Raising a 2-RDM bound without knowing the answer: two C–H σ bonds and one C–S σ bond of methanesulfenic acid with its C–H6 bond stretched to 2.05 Å

Methanesulfenic acid (CH₄OS, SMILES CSO), with its C–H6 bond stretched from 1.09 to 2.05 Å. Bond lengths in Å: C–S 1.82; C–H5 1.08. We keep 6 electrons in 6 localized RHF/6-31G orbitals, and freeze the other 28. Filled in the mean field: 1 = σ(C–S), 2 = σ(C–H5), 3 = σ(C–H6). Empty: 4 = σ*(C–S), 5 = σ*(C–H6), 6 = σ*(C–H5).

H = Σ h_pq E_pq + ½ Σ (pq|rs)(E_pq E_rs − δ_qr E_ps), where E_pq = a_p†a_q + b_p†b_q, and a and b annihilate up and down electrons. Our bounds are for this finite model, defined by these rounded integrals, with h_pq = h_qp, (pq|rs) = (qp|rs) = (rs|pq) and all others zero. Repulsion integrals under 15 were replaced by their mean field. All energies are in millihartree.
h11 = −2717, h22 = −2837, h33 = −2115, h44 = −1961, h55 = −2039, h66 = −1923, h12 = −160, h13 = −59, h14 = −373, h15 = −41, h16 = −55, h23 = −56, h24 = −61, h25 = −41, h26 = −280, h34 = −33, h35 = −429, h36 = −46, h45 = 24, h46 = −12, h56 = 5
(11|11) = 594, (11|22) = 387, (11|33) = 310, (11|44) = 517, (11|55) = 349, (11|66) = 381, (22|22) = 693, (22|33) = 328, (22|44) = 387, (22|55) = 374, (22|66) = 637, (33|33) = 455, (33|44) = 301, (33|55) = 455, (33|66) = 320, (44|44) = 493, (44|55) = 345, (44|66) = 381, (55|55) = 491, (55|66) = 365, (66|66) = 637
(12|12) = 17, (14|14) = 131, (15|15) = 16, (16|16) = 17, (23|23) = 16, (24|24) = 21, (25|25) = 24, (26|26) = 157, (35|35) = 161, (45|45) = 19, (46|46) = 19, (56|56) = 18
(11|12) = 23, (11|14) = 35, (11|24) = 30, (11|26) = 81, (11|34) = 24, (11|35) = 107, (11|56) = −18, (22|12) = 18, (22|14) = 108, (22|16) = 28, (22|35) = 125, (22|36) = 23, (22|45) = −29, (33|13) = 20, (33|14) = 69, (33|15) = 21, (33|23) = 20, (33|25) = 20, (33|26) = 59, (33|35) = −16, (44|12) = 16, (44|14) = 41, (44|24) = 21, (44|26) = 86, (44|34) = 17, (44|35) = 108, (55|13) = 17, (55|14) = 89, (55|15) = 17, (55|23) = 16, (55|25) = 17, (55|26) = 81, (66|14) = 108, (66|16) = 21, (66|26) = −21, (66|35) = 122, (66|36) = 19, (66|45) = −24
(12|24) = 16, (13|14) = 15, (14|26) = 44, (14|35) = 47, (15|45) = 15, (16|46) = 16, (23|25) = 19, (24|46) = 17, (25|56) = 17, (26|35) = 43

We want a good lower bound on the energy E of the lowest singlet, and will compare with a trial state only at the end. The variational 2-RDM (two-electron reduced density matrix) lower bound, or bootstrap, is a semidefinite program. Its unknowns are the one- and two-body moments (expectation values), and it minimizes ⟨H⟩ under conditions that the true state meets. The moments that it finds, the minimizer, need not be those of any state. They can be taken real, and averaged over spin rotations. We start with the sum rules ⟨N⟩ = 6, ⟨E_pq N⟩ = 6⟨E_pq⟩ and ⟨S²⟩ = 0, and with ⟨O†O⟩ ≥ 0 for every O that removes two electrons (the P condition), adds two (Q) or moves one (G). At each step we try further conditions, going on to larger ones, up to a limit, if none gains much. We shortlist them by their results, and from that list keep the cheapest that gains at least nine tenths as much as the best.

For orbital 1, say, α1 = a1†a1, β1 = b1†b1, α1′ = 1 − α1, n1 = E11, m1 = 2 − n1, and S1 is its spin. Numbers are computed in floating point unless they are called proved. Proved bounds are rounded outwards. Unproved energies and gains can be off by 1 in their last digit, as we round them so that they add up. Working uses the printed numbers, an expectation value given without working uses the unrounded moments, and a 0 may be a small number rounded.

Step 1. P, Q and G give −9649.355. We show a few of the moments, rounded, in units of 10⁻⁴.
moment | meaning | minimizer
n5 | electrons in σ*(C–H6) | 1675
m3 | holes in σ(C–H6) | 1671
n4 | electrons in σ*(C–S) | 242
m3n5 | holes in σ(C–H6) times electrons in σ*(C–H6) | 3306
m1n4 | holes in σ(C–S) times electrons in σ*(C–S) | 433
m2n6 | holes in σ(C–H5) times electrons in σ*(C–H5) | 384
S1·S4 | spin correlation of σ(C–S) and σ*(C–S) | −24
S3·S4 | spin correlation of σ(C–H6) and σ*(C–S) | −17
S2·S6 | spin correlation of σ(C–H5) and σ*(C–H5) | −16
E53² | a pair from σ(C–H6) to σ*(C–H6) | −5429
E41² | a pair from σ(C–S) to σ*(C–S) | −1887
E62² | a pair from σ(C–H5) to σ*(C–H5) | −1793

Erdahl's T1 condition is ⟨O†O + OO†⟩ ≥ 0 for any sum O of products of three annihilators. The three-body terms cancel. T2 is like T1, but for products of a creator followed by two annihilators. The negative eigenvalues of the whole T1 matrix, over spin orbitals, add up to −1402 in those units, with most weight on products of the orbitals 135 (8%), 345 (6%), 246 (6%) and 126 (5%). Those of T2 add up to −7080, led by 5†36 (3%), 3†25 (3%), 5†35 (3%) and 5†34 (3%).

To find the numbered tests, we scan thousands of simple inequalities at the minimizer, and pick a few that it breaks, favouring short ones with a large estimated gain.

(1) This tests the amplitude for moving a pair from σ*(C–S) to σ*(C–H5) with the T2 operators u = b4†a2a6, v = b6†a2a4 and w = b4†a2a5, writing (u,v) for ⟨u†v + vu†⟩.
(u,u) = ⟨α2β4′α6 + α2′β4α6′⟩ = ⟨α6 + α2′β4 − α2′α6 − β4α6⟩ = 103 + 27 − 101 − 28 = 1
(v,v) = ⟨α2α4β6′ + α2′α4′β6⟩ = ⟨α4 − α2′α4 + α2′β6 − α4β6⟩ = 121 − 25 + 91 − 28 = 159
(w,w) = ⟨α2β4′α5 + α2′β4α5′⟩ = ⟨α5 + α2′β4 − α2′α5 − β4α5⟩ = 837 + 27 − 71 − 57 = 736
(u,v) = ⟨−a6†b6†b4a4⟩ = −38
(u,w) = ⟨a6†a5 − a6†a5α2′ − a6†a5β4⟩ = 26 − 1 − (−26) = 51
(v,w) = ⟨−a5†b6†b4a4⟩ = 1
For O = 14u + 3v − w, (O,O) = 196(1) + 9(159) + 736 + 84(−38) − 28(51) − 6(1) = −2263, which is impossible.

Braces limit O to some orbitals. Three sets in braces give the orbitals for each of O's three factors. Doublet or quartet limits O to that spin. We can ask that a few orbitals have a positive reduced density matrix, with only the electron numbers and spins that the other orbitals can complete. Its higher moments are new unknowns, shared with any other condition on those orbitals.
A condition's cost is its number of Lagrange multipliers: one for an equation or inequality, and r(r + 1)/2 for each spin block with r rows, which makes 2034 for P, Q and G. Its least eigenvalue is that of its matrix at the current minimizer, in the moments' units, with a row for each distinct product of operators. Its gain is the rise in the bound when we add it and solve again. A density matrix has a row for each allowed state. Higher moments are chosen to make the least eigenvalue as large as possible, even where kept conditions share them.
To search for good orbitals for a type of condition, we estimate the gains of many choices, solve with up to three of the most promising, and list the best. Other candidates may just take the orbitals of a numbered test. In all we solve with 13 conditions, and list 5.
condition | cost | least eigenvalue | gain
(1) with any coefficients | 6 | −12 | 0.101
density matrix of {4,5} | 15 | −4.1 | 0.015
T1 on {1,2,6} | 37 | −7.1 | 0.146
quartet T2 on {2,3,5} | 45 | −29 | 0.224
T1 on {2,3,5}{2,3,5}{2,5,6} | 163 | −41 | 0.508
We keep T1 on {2,3,5}{2,3,5}{2,5,6}, and the bound rises to −9648.847.

Step 2. The unit is now 10⁻⁵. From here on we mostly pick moments that have changed a lot, or that a test below depends on.
moment | meaning | last minimizer | minimizer
n6 | electrons in σ*(C–H5) | 2054 | 1960
m2m3 | holes in σ(C–H5) times holes in σ(C–H6) | 2673 | 834
n4n6 | electrons in σ*(C–S) times electrons in σ*(C–H5) | 1078 | 1177
n5n6 | electrons in σ*(C–H6) times electrons in σ*(C–H5) | 2583 | 771
E42² | a pair from σ(C–H5) to σ*(C–S) | −4170 | −4952

The negative eigenvalues of T1 add up to −10563, led by 345 (9%), 135 (8%), 126 (8%) and 246 (7%). Those of T2 add up to −51081, led by 5†34 (4%), 3†15 (4%), 1†35 (3%) and 4†35 (3%).

(2) This tests the amplitude for moving a pair from σ*(C–S) to σ*(C–H5) with the T2 operators u = b4†a2a6 and v = b6†a2a4.
(u,u) = ⟨α2β4′α6 + α2′β4α6′⟩ = ⟨α6 + α2′β4 − α2′α6 − β4α6⟩ = 980 + 276 − 964 − 307 = −15, which is already impossible
(v,v) = ⟨α2α4β6′ + α2′α4′β6⟩ = ⟨α4 − α2′α4 + α2′β6 − α4β6⟩ = 1212 − 266 + 850 − 307 = 1489
(u,v) = ⟨−a6†b6†b4a4⟩ = −371
For O = 4u + v, (O,O) = 16(−15) + 1489 + 8(−371) = −1719, which is impossible.

(3) X = α1′ + α2′ − α6 takes integer values, so X(X − 1) ≥ 0.
⟨½X(X − 1)⟩ = ⟨α6 + α1′α2′ − α1′α6 − α2′α6⟩ = 980 + 236 − 275 − 964 = −23, which is impossible.

We solve with 16 conditions, and list 8.
condition | cost | least eigenvalue | gain
(3) alone | 1 | – | 0.004
quartet T2 on {1,3,4} | 45 | −189 | 0.158
T2 on {4,6}†{2}{4,6} | 46 | −107 | 0.074
quartet T1 on {1,2,4,5,6} | 55 | −91 | 0.184
density matrix of {1,2,6} | 105 | −14 | 0.374
(2) for every choice of orbitals | 120 | – | 0.121
T1 on {1,3,4,5} | 220 | −379 | 0.646
density matrices of {1,2,4}, {1,2,6} and {2,4,6} | 315 | −15 | 0.601
We keep T1 on {1,3,4,5}, and the bound rises to −9648.201.

Step 3. The unit is now 10⁻⁴.
moment | meaning | last minimizer | minimizer
m1m3 | holes in σ(C–S) times holes in σ(C–H6) | 249 | 43
m1n6 | holes in σ(C–S) times electrons in σ*(C–H5) | 113 | 93
m3n4 | holes in σ(C–H6) times electrons in σ*(C–S) | 262 | 56
S1·S6 | spin correlation of σ(C–S) and σ*(C–H5) | 3 | 1
E62E53 | electrons from σ(C–H5) to σ*(C–H5) and from σ(C–H6) to σ*(C–H6) | −725 | −778

The negative eigenvalues of T1 add up to −586, led by 246 (10%), 124 (8%), 135 (8%) and 146 (7%). Those of T2 add up to −2574, led by 1†26 (4%), 2†14 (4%), 6†14 (4%) and 4†26 (3%).

(4) This tests the amplitude for moving a pair from σ(C–S) to σ(C–H5) with the T2 operators u = b1†a2a6, v = b6†a2a6, w = b2†a1a6 and x = b1†a1a6.
(u,u) = ⟨β1′α2α6 + β1α2′α6′⟩ = ⟨α2′ − β1′α2′ + β1′α6 − α2′α6⟩ = 102 − 26 + 24 − 97 = 3
(v,v) = ⟨α2α6β6′ + α2′α6′β6⟩ = ⟨α6 − α2′α6 + α2′β6 − α6β6⟩ = 99 − 97 + 85 − 83 = 4
(w,w) = ⟨α1β2′α6 + α1′β2α6′⟩ = ⟨α1′ − α1′β2′ − α1′α6 + β2′α6⟩ = 113 − 26 − 23 + 85 = 149
(x,x) = ⟨α1β1′α6 + α1′β1α6′⟩ = ⟨α1′ − α1′β1′ − α1′α6 + β1′α6⟩ = 113 − 94 − 23 + 24 = 20
(u,v) = ⟨b6†b1α2′ − b6†b1α6⟩ = 4 − 0 = 4
(u,w) = ⟨−a2†b2†b1a1⟩ = −43
(u,x) = ⟨−a2†a1 + a2†a1β1′ + a2†a1α6⟩ = −20 + 8 + 6 = −6
(v,w) = ⟨−a1†b6†b2a2⟩ = 1
(v,x) = ⟨−a1†b6†b1a2⟩ = −9
(w,x) = ⟨b2†b1α1′ − b2†b1α6⟩ = 8 − 4 = 4
For O = 9u − 3v + 2w + x, (O,O) = 81(3) + 9(4) + 4(149) + 20 − 54(4) + 36(−43) + 18(−6) − 12(1) − 6(−9) + 4(4) = −919, which is impossible.

We solve with 14 conditions, and list 8.
condition | cost | least eigenvalue | gain
(4) with any coefficients | 10 | −9.6 | 0.154
density matrix of {1,2,6} | 105 | −1.4 | 0.370
(4) for every choice of orbitals | 120 | – | 0.183
density matrices of {1,2,4} and {1,2,6} | 210 | −1.6 | 0.470
quartet T1 | 210 | −11 | 0.171
T1 on {1,2,4,6} | 220 | −18 | 0.449
quartet T2 on {1,2,4,6} | 300 | −16 | 0.435
density matrices of {1,2,4}, {1,2,6} and {2,4,6} | 315 | −1.6 | 0.500
We keep the density matrices of {1,2,4} and {1,2,6}, and the bound rises to −9647.731.

Step 4.
moment | meaning | last minimizer | minimizer
m1m2 | holes in σ(C–S) times holes in σ(C–H5) | 100 | 40
m2n4 | holes in σ(C–H5) times electrons in σ*(C–S) | 114 | 56
S2·S6 | spin correlation of σ(C–H5) and σ*(C–H5) | −18 | −20
E53² | a pair from σ(C–H6) to σ*(C–H6) | −5421 | −5427
E63m2 | an electron from σ(C–H6) to σ*(C–H5), times holes in σ(C–H5) | 16 | 24

The negative eigenvalues of T1 add up to −385, led by 246 (8%), 235 (8%), 135 (8%) and 356 (8%). Those of T2 add up to −1555, led by 5†35 (4%), 3†26 (4%), 2†35 (4%) and 6†35 (3%).

(5) This tests the amplitude for moving an electron from σ(C–H6) to σ*(C–H5) with the T2 operators u = b3†a2a6, v = b6†a2a6, w = b2†a2a5 and x = b2†a3a6.
(u,u) = ⟨α2β3′α6 + α2′β3α6′⟩ = ⟨α2′ − α2′β3′ − α2′α6 + β3′α6⟩ = 5
(v,v) = ⟨α2α6β6′ + α2′α6′β6⟩ = ⟨α6 − α2′α6 + α2′β6 − α6β6⟩ = 3
(w,w) = ⟨α2β2′α5 + α2′β2α5′⟩ = ⟨α2′ − α2′β2′ − α2′α5 + β2′α5⟩ = 15
(x,x) = ⟨β2′α3α6 + β2α3′α6′⟩ = ⟨α3′ − β2′α3′ + β2′α6 − α3′α6⟩ = 864
(u,v) = ⟨b6†b3α2′ − b6†b3α6⟩ = 6
(u,w) = ⟨−a6†b2†b3a5⟩ = 1
(u,x) = ⟨−a3†b3†b2a2⟩ = −49
(v,w) = ⟨−a5†b6†b2a6⟩ = 1
(v,x) = ⟨−a3†b6†b2a2⟩ = 2
(w,x) = ⟨a3†a6†a5a2⟩ = −73
For O = 10u − 9v + 4w + x, (O,O) = 100(5) + 81(3) + 16(15) + 864 − 180(6) + 80(1) + 20(−49) − 72(1) − 18(2) + 8(−73) = −825, which is impossible.

We solve with 15 conditions, and list 7.
condition | cost | least eigenvalue | gain
quartet T2 on {2,3,6} | 45 | −4.6 | 0.033
density matrix of {2,3,6} | 105 | −0.53 | 0.062
quartet T1 | 210 | −7.4 | 0.114
density matrices of {1,2,4}, {1,2,6} and {2,4,6} | 315 | −0.22 | 0.030
T1 on {2,3,6}{1,2,3,5}{1,3,5,6} | 796 | −8.9 | 0.359
density matrix of {2,3,5,6} | 860 | −0.29 | 0.311
T1 on {1,2,3,5,6} | 875 | −9.2 | 0.367
The last addition has cut the gain of the density matrices of {1,2,4}, {1,2,6} and {2,4,6} from 0.500 to 0.030. We keep T1 on {2,3,6}{1,2,3,5}{1,3,5,6}, and the bound rises to −9647.372.

Step 5. The unit is now 10⁻⁵.
moment | meaning | last minimizer | minimizer
n4 | electrons in σ*(C–S) | 2241 | 2222
m1n6 | holes in σ(C–S) times electrons in σ*(C–H5) | 397 | 374
m2n5 | holes in σ(C–H5) times electrons in σ*(C–H6) | 1009 | 637
n5n6 | electrons in σ*(C–H6) times electrons in σ*(C–H5) | 822 | 485
E51E43 | electrons from σ(C–S) to σ*(C–H6) and from σ(C–H6) to σ*(C–S) | 5926 | 5647

The negative eigenvalues of T1 add up to −1753, led by 124 (13%), 356 (11%), 345 (8%) and 126 (7%). Those of T2 add up to −8438, led by 5†35 (6%), 3†35 (5%), 4†26 (4%) and 6†14 (3%).

(6) This tests the amplitude for moving an electron from σ*(C–S) to σ*(C–H6) with the T2 operators u = a6†a1a4, v = b4†a1b6, w = b5†b1a4 and x = a6†a1a5.
(u,u) = ⟨α1α4α6′ + α1′α4′α6⟩ = ⟨α4 − α1′α4 + α1′α6 − α4α6⟩ = 37
(v,v) = ⟨α1β4′β6 + α1′β4β6′⟩ = ⟨β6 + α1′β4 − α1′β6 − β4β6⟩ = 1618
(w,w) = ⟨β1α4β5′ + β1′α4′β5⟩ = ⟨α4 − β1′α4 + β1′β5 − α4β5⟩ = 229
(x,x) = ⟨α1α5α6′ + α1′α5′α6⟩ = ⟨α5 − α1′α5 + α1′α6 − α5α6⟩ = 8143
(u,v) = ⟨a6†b6†b4a4⟩ = 213
(u,w) = ⟨a6†b1†b5a1⟩ = 19
(u,x) = ⟨a5†a4 − a5†a4α1′ − a5†a4α6⟩ = 447
(v,w) = 0
(v,x) = ⟨a6†b6†b4a5⟩ = 10
(w,x) = 0
For O = 17u − 2v − w − x, (O,O) = 289(37) + 4(1618) + 229 + 8143 − 68(213) − 34(19) − 34(447) + 4(0) + 4(10) + 2(0) = −4751, which is impossible.

We solve with 12 conditions, and list 7.
condition | cost | least eigenvalue | gain
quartet T1 | 210 | −50 | 0.048
T2 on {4,5,6}†{1}{4,5,6} | 216 | −21 | 0.015
density matrices of {1,4,6}, {2,3,5} and {2,4,6} | 315 | −3.0 | 0.038
T1 on {4,6}{2,3,6}{3,5,6} | 345 | −48 | 0.042
density matrix of {1,2,4,6} | 860 | −2.7 | 0.213
T1 on {1,2,3,4,5} | 875 | −59 | 0.202
T1 on {1,2,3,5,6} | 875 | −12 | 0.008
We keep the density matrix of {1,2,4,6}, and the bound rises to −9647.159.

We stop here, as the conditions' gains have become small next to their total so far.

How much is still missing? The bound has risen by 2.196, while the sum of T2's negative eigenvalues, in units of 10⁻⁴, has gone from −7080 to −460. But that sum can't see what T2 itself misses, so a small one doesn't mean a small gap. To know, we need an upper bound.
A configuration lists the number of electrons in each orbital. The upper bound comes from a trial state, here the lowest singlet eigenvector, at −9646.198. Its main configurations, with their weights rounded down, are 222000 89.9%, 220020 7.8%, 022200 0.74%, 202002 0.67%, 121110 0.18%, 112101 0.12%. So the gap was 3.157 and is now 0.961, with 70% of it closed.

T2′ extends T2 by letting each of its two squares add its own single annihilators, on any of the same orbitals, to O.
These five additions cost 2249. Leaving out each addition in turn would lose 0.000, 0.359, 0.000, 0.293 and 0.213. So the density matrices of {1,2,4} and {1,2,6}, for one, could now be dropped. For comparison, P, Q and G would leave 0.753 with all of T1 at a cost of 2695, or 0.091 with all of T2′ at a cost of 30201.

For the conditions that we kept, the Lagrange multipliers write H as a constant plus terms with nonnegative expectation values (a sum-of-squares certificate, too long to print). Rounding them and the trial state, checking in exact arithmetic and rounding the result outwards proves −9647.160 ≤ E ≤ −9646.197.
Evaluating the certificate in the trial state shows where the remaining gap is, rounded so as to add up: 0.027 in P, 0.041 in Q, 0.519 in G, 0.180 in T1 on {1,3,4,5}, 0.006 in the density matrices of {1,2,4} and {1,2,6}, 0.147 in T1 on {2,3,6}{1,2,3,5}{1,3,5,6} and 0.041 in the density matrix of {1,2,4,6}. The other condition has under 0.001.